6 repelling beads joined by 9 springs

Classical beads a to f move in three dimensions. Each of the springs ab, ac, ae, bc, be, cd, cf, de, ef has the energy r²/2, and each of the 15 pairs of beads adds 1/r³, r being their distance. Springs can cross. Enclose the lowest energy E₀.

Bounds are rounded outwards (lower ones down, upper ones up), the best c down, and energies in other dimensions up. Unless stated otherwise, gaps come from the printed bounds, and shares of the gap are rounded so that they add up.

For any w > 0, 1/r³ ≥ m(w) − wr²/2 with m = (5/2)(w/3)^(3/5), and equality at w = 3/r⁵. Giving each pair a weight w leaves Σ m(w) plus a quadratic form in the positions, with the matrix Ω = L − L(w), where L is the springs' graph Laplacian and L(w) that of the weights. So Ω ⪰ 0 proves E₀ ≥ Σ m(w).

Equal weights. The degrees are 3, 3, 4, 2, 4, 2, and det(λ − L) = λ(λ − 2)²(λ − 4)²(λ − 6). Its lowest nonzero root, 2, must cover the eigenvalue 6w of L(w), so w = 0.3333 (rounded down) and E₀ ≥ 10.03.

Paths. There are 9, 6 pairs at graph distances D = 1, 2. Try w = c/D⁵. By Cauchy–Schwarz a pair's r² is at most D times the sum of r² along a shortest path, so it loads each spring there by c/D⁴, shared equally among such paths. The loads, divided by c, are
cd cf de ef: 1 + (7/4)/16 = 1.1094
ac ae bc be: 1 + (5/4)/16 = 1.0781
ab: 1
Loads up to 1 keep Ω ⪰ 0, so c ≈ 0.9014. The unrounded c gives m ≈ 1.2151, 0.1519 and E₀ ≥ 11.84. Testing Ω directly allows c = 0.9411, for 12.15.

Free weights. E is convex in the Gram matrix of the beads, so its minimum in 5 dimensions is easy to find, and its unrounded distances give the best w, here rounded down.
pairs | D | r | w | m | r in 3D
ab | 1 | 1.225 | 1.08 | 1.3543 | 1.20
ac ae bc be | 1 | 1.305 | 0.792 | 1.1244 | 1.32
cd cf de ef | 1 | 1.330 | 0.72 | 1.0619 | 1.34
ad af bd bf | 2 | 1.907 | 0.118 | 0.3588 | 1.71–2.22
ce | 2 | 1.439 | 0.486 | 0.8388 | 1.41
df | 2 | 1.796 | 0.16 | 0.4307 | 1.69
Ω has the diagonal 0.1, 0.1, 0.49, 0.164, 0.49, 0.164, and exact elimination finds only the positive pivots 0.1, 0.04, 0.009, 0.004, 0.004. So E₀ ≥ 12.80. Weights of 14 digits (<0.01 s) give 12.823, and with the best of 150 descents in 3D,
12.823 ≤ E₀ ≤ 12.910.

Relative to the upper bound, the gap is 22% with equal weights, 8.3% with paths, 5.9% with the best c and 0.67% with free weights. The relaxed optimum spans 4 dimensions (numerically), with Σx² = 2.47, 1.61, 1.04, 0.750 along its principal axes. The trial has Σx² = 2.86, 2.15, 0.999. Of the gap, from unrounded values, 1.5% is the quadratic form Ω, and the tangents lose 98.5%, led by the rows of ad (88.5%), df (5.5%) and ab (2.3%). The best energies found in 1D (22.423) and in 2D (14.320) obey the same bound.